Where are the electrons of W³⁵⁺?

W³⁵⁺ (yttrium-like tungsten) has 39 electrons and a fixed nucleus, with H = Σᵢ(−½∇ᵢ² − 74/rᵢ) + W (continuum, nonrelativistic, atomic units), where W sums 1/rᵢⱼ over 741 pairs. Let n count the electrons within R of the nucleus. Bound ⟨n⟩ in an exact ground state, of energy E, for R = 0.027, 0.097, 0.3 and 0.63 bohr.

Bounds are rounded outwards (lower ones down, upper ones up). The gap and percentages come from the printed numbers.

The Hartree–Fock determinant [Kr] 4d³ ⁴F gives E ≤ −14591. So for any number t, a lower bound L on H + tn gives, in the ground state, t⟨n⟩ ≥ L − E ≥ L + 14591. Smearing the 39 electrons to Gaussians of width s lowers their repulsion, and their difference from a screening charge (charges q shaped like exp(−r²/a²)) has a positive Coulomb energy. Dropping that square gives Onsager's inequality W ≥ Σᵢu(rᵢ) − D, with u(r) = maxₛ[Σq erf(r/√(a² + s²))/r − 1/(√(2π)s)] and D = ΣΣqq′/√(π(a² + a′²)). That leaves independent electrons, whose lowest levels we add up. At t = 0, (q, a) = (1.5, 0.019), (6.1, 0.055), (16.8, 0.15), (14.4, 0.36) gives D ≤ 3426.59 (the unrounded sum of self-energies near 47.2, 270, 751, 230 and cross terms near 177, 188, 67.6, 724, 272, 700). At a few radii, with one term for each Gaussian and the smeared electron's self-energy last, adding the terms as rounded:

r | best s | u(r) | screened charge 74 − ru
0.01 | 0.014 | 68 + 120 + 126 + 45 − 28 = 331 | 70.7
0.02 | 0.016 | 56 + 115 + 125 + 45 − 25 = 316 | 67.7
0.05 | 0.025 | 29.3 + 92.5 + 120.3 + 44.7 − 16.0 = 270.8 | 60.5
0.1 | 0.040 | 15.0 + 58.7 + 107.1 + 43.7 − 10.0 = 214.5 | 52.6
0.2 | 0.068 | 7.5 + 30.5 + 76.8 + 40.3 − 5.9 = 149.2 | 44.2
0.5 | 0.18 | 3.00 + 12.20 + 33.51 + 26.53 − 2.22 = 73.02 | 37.5
1 | 0.42 | 1.50 + 6.09 + 16.77 + 14.25 − 0.95 = 37.66 | 36.3

Lower bounds on the filled levels of −½∇² − 74/r + u are 1s² −2423.13, 2s² −449.17, 2p⁶ −434.46, 3s² −145.00, 3p⁶ −138.08, 3d¹⁰ −125.01, 4s² −65.53, 4p⁶ −62.47, 4d³ −56.90, so E ≥ −11396.52 − 3426.59 ≥ −14824. That gap, 233 or 1.6% of the upper bound's size, gets divided by t, so t can't be small, while a large t distorts the atom.

The term tn is a barrier of radius R for t > 0, which bounds the count from below, and a well for t < 0, which bounds it from above. The screening is refitted each time. The table has the best t tried from a round series, and, if that gives information, a smaller and a larger one.

R | t | L | count
0.027 | 500 | −13876 | ≥ 1.4
0.027 | 1000 | −13014 | ≥ 1.5
0.027 | 2000 | −11589 | ≥ 1.5
0.027 | −500 | −15862 | ≤ 2.6
0.027 | −1000 | −17007 | ≤ 2.5
0.027 | −2000 | −19730 | ≤ 2.6
0.097 | 100 | −13850 | ≥ 7.4
0.097 | 200 | −12957 | ≥ 8.1
0.097 | 500 | −10971 | ≥ 7.2
0.097 | −100 | −15888 | ≤ 13.0
0.097 | −200 | −17064 | ≤ 12.4
0.097 | −500 | −21434 | ≤ 13.7
0.3 | 30 | −13994 | ≥ 19.9
0.3 | 70 | −12949 | ≥ 23.4
0.3 | 150 | −11419 | ≥ 21.1
0.3 | −20 | −15394 | ≤ 40.2 (no information)
0.3 | −50 | −16299 | ≤ 34.2
0.3 | −100 | −18069 | ≤ 34.8
0.63 | 20 | −14074 | ≥ 25.8
0.63 | 50 | −13089 | ≥ 30.0
0.63 | 100 | −11658 | ≥ 29.3
0.63 | −700 | −42075 | ≤ 39.3 (no information)

For the barrier of height 70 and radius 0.3, (q, a) = (1.7, 0.02), (6.1, 0.058), (12.7, 0.15), (18.3, 0.39) gives D ≤ 3017.36 and, per electron, the lower bounds 1s² −2374.66, 2s² −396.90, 2p⁶ −383.13, 3s² −99.25, 3p⁶ −91.24, 3d¹⁰ −75.45, 4s² −57.41, 4p⁶ −54.44, 4d³ −49.19, so H + tn ≥ −9931.37 − 3017.36 ≥ −12949. Hence ⟨n⟩ ≥ (−12949 + 14591)/70 ≥ 23.4. Keeping the screening of t = 0 would give only 23.0.

For the well of depth 50 and radius 0.3, (q, a) = (1.6, 0.019), (5.2, 0.053), (17.8, 0.15), (14.3, 0.26) gives D ≤ 3821.64 and, per electron, the lower bounds 1s² −2459.00, 2s² −485.69, 2p⁶ −471.03, 3s² −179.95, 3p⁶ −173.50, 3d¹⁰ −161.17, 4s² −69.33, 4f⁹ −67.78, so H + tn ≥ −12476.84 − 3821.64 ≥ −16299. Hence ⟨n⟩ ≤ (−16299 + 14591)/(−50) ≤ 34.2. Keeping the screening of t = 0 would give only 34.7.

Taking the best rows, and that the count lies between 0 and 39:

R | subshells with ⟨r⟩ < R | determinant's count | certified count | enclosed charge 74 − ⟨n⟩
0.027 | 1s | 2.0 | 1.5 to 2.5 | 71.5 to 72.5
0.097 | 1s 2s 2p | 10.0 | 8.1 to 12.4 | 61.6 to 65.9
0.3 | 1s 2s 2p 3s 3p 3d | 27.9 | 23.4 to 34.2 | 39.8 to 50.6
0.63 | 1s 2s 2p 3s 3p 3d 4s 4p 4d | 38.0 | 30.0 to 39.0 | 35.0 to 44.0

The intervals span 50%, 43%, 39% and 24% of the determinant's counts. On average at most 9.0 electrons lie beyond 0.63 bohr.